Entropy of a four-colour plaquette model on the square lattice

Each site of the infinite square lattice has one of the colours a, b, c, d. Counting the distinct colours in it, each 2×2 block has Boltzmann weight 1 with two colours, three colours or four colours; and is otherwise forbidden. Bound κ = lim Z^(1/N), where Z sums these weights on a rectangle of N sites with free boundaries. The entropy per site is ln κ.

Bounds are rounded outwards (lower ones down, upper ones up). Gaps and percentages come from the printed numbers.

Let λₙ and μₙ be the growth factors of Z per row on an open strip and on a cylinder, with rows of n sites. Building Z column by column instead uses a matrix S that is symmetric, because the weights are mirror symmetric. Rayleigh's principle for S, with half of a strip as trial vector, gives κ^(n−m) ≥ λₙ/λₘ for odd m < n, and tr Sⁿ gives κⁿ ≤ μₙ for even n (Calkin–Wilf).

Each growth factor is the top eigenvalue of a transfer matrix T. Rows equivalent under spatial symmetry or any permutation of the states form one class, as do those joined by a slash, which continue alike. Entry (i, j) sums the weights of all rows of class j that can follow one of class i. Rows that are forbidden, or that nothing can follow, are left out.

Strip of 1, on a alone: λ₁ = 4.
Strip of 2, on aa, ab: T = [3 12; 4 12], so λ₂ = (15 + √273)/2 ≈ 15.761. Closing it changes nothing, so μ₂ = λ₂.
Strip of 3, on aaa, aab, aba/abc: T = [3 18 36; 3 21 36; 4 24 36] has the characteristic factor x³ − 60x² − 135x + 108, so λ₃ ≈ 62.144.
Cylinder of 3, on aaa, aab, abc: T = [3 27 24; 3 33 24; 4 36 24] has the characteristic factor x³ − 60x² − 78x + 144, so μ₃ ≈ 61.235.
Strip of 4, on aaaa, aaab, aaba/aabc, aabb, abab/abac/abca/abcd, abba/abbc: T = [3 18 54 6 108 27; 3 18 63 9 108 27; 3 21 63 9 108 36; 2 18 54 7 108 36; 4 24 72 12 108 36; 3 18 72 12 108 27] maps (17, 18, 19, 18, 20, 19) to (4182, 4407, 4632, 4354, 4928, 4632), so 4354/18 ≤ λ₄ ≤ 4928/20. Numerically, λ₄ ≈ 245.02.
Cylinder of 4, on aaaa, aaab, aabb, aabc, abab/abac/abcd: T = [3 36 12 72 84; 3 39 18 84 84; 2 36 19 84 84; 3 42 21 90 84; 4 48 24 96 84] maps (13, 14, 14, 15, 16) to (3135, 3441, 3400, 3615, 3844), so 3844/16 ≤ μ₄ ≤ 3441/14. Numerically, μ₄ ≈ 241.67.

Each eigenvalue lies between a Rayleigh quotient and the largest ratio (Tv)ᵢ/vᵢ of a positive vector (Collatz–Wielandt), and what follows uses those enclosures unrounded, or the exact values. The table takes the best m, and gives the least gap so far in ln κ over the entropy, Δ ≈ 1.37 per site. The time at n = 5 includes finding μ₅.
n | m | κ ≥ | κ ≤ | gap/Δ | time
2 | 1 | 3.9403 | 3.9701 | 0.55% | <0.01 s
3 | 1 | 3.9415 | – | 0.53% | <0.01 s
4 | 3 | 3.942730 | 3.942797 | 0.0012% | <0.01 s
5 | 3 | 3.942732 | – | 0.0012% | 0.01 s
6 | 5 | 3.94273453 | 3.94273477 | 4.4×10⁻⁶% | 0.05 s
7 | 5 | 3.94273453 | – | 4.4×10⁻⁶% | 0.06 s
8 | 7 | 3.9427345393 | 3.9427345405 | 2.2×10⁻⁸% | 1 s

Parity matters here: λ₃/λ₂ = 3.942833 exceeds κ and μ₃^(1/3) = 3.9416 is below κ.

Altogether 1.37187452807 ≤ ln κ ≤ 1.37187452839. Averaging each interaction independently, like Pauling, gives κ ≈ 4 × 63/64 = 3.9375, whose logarithm lies 0.097% of Δ below the lower bound.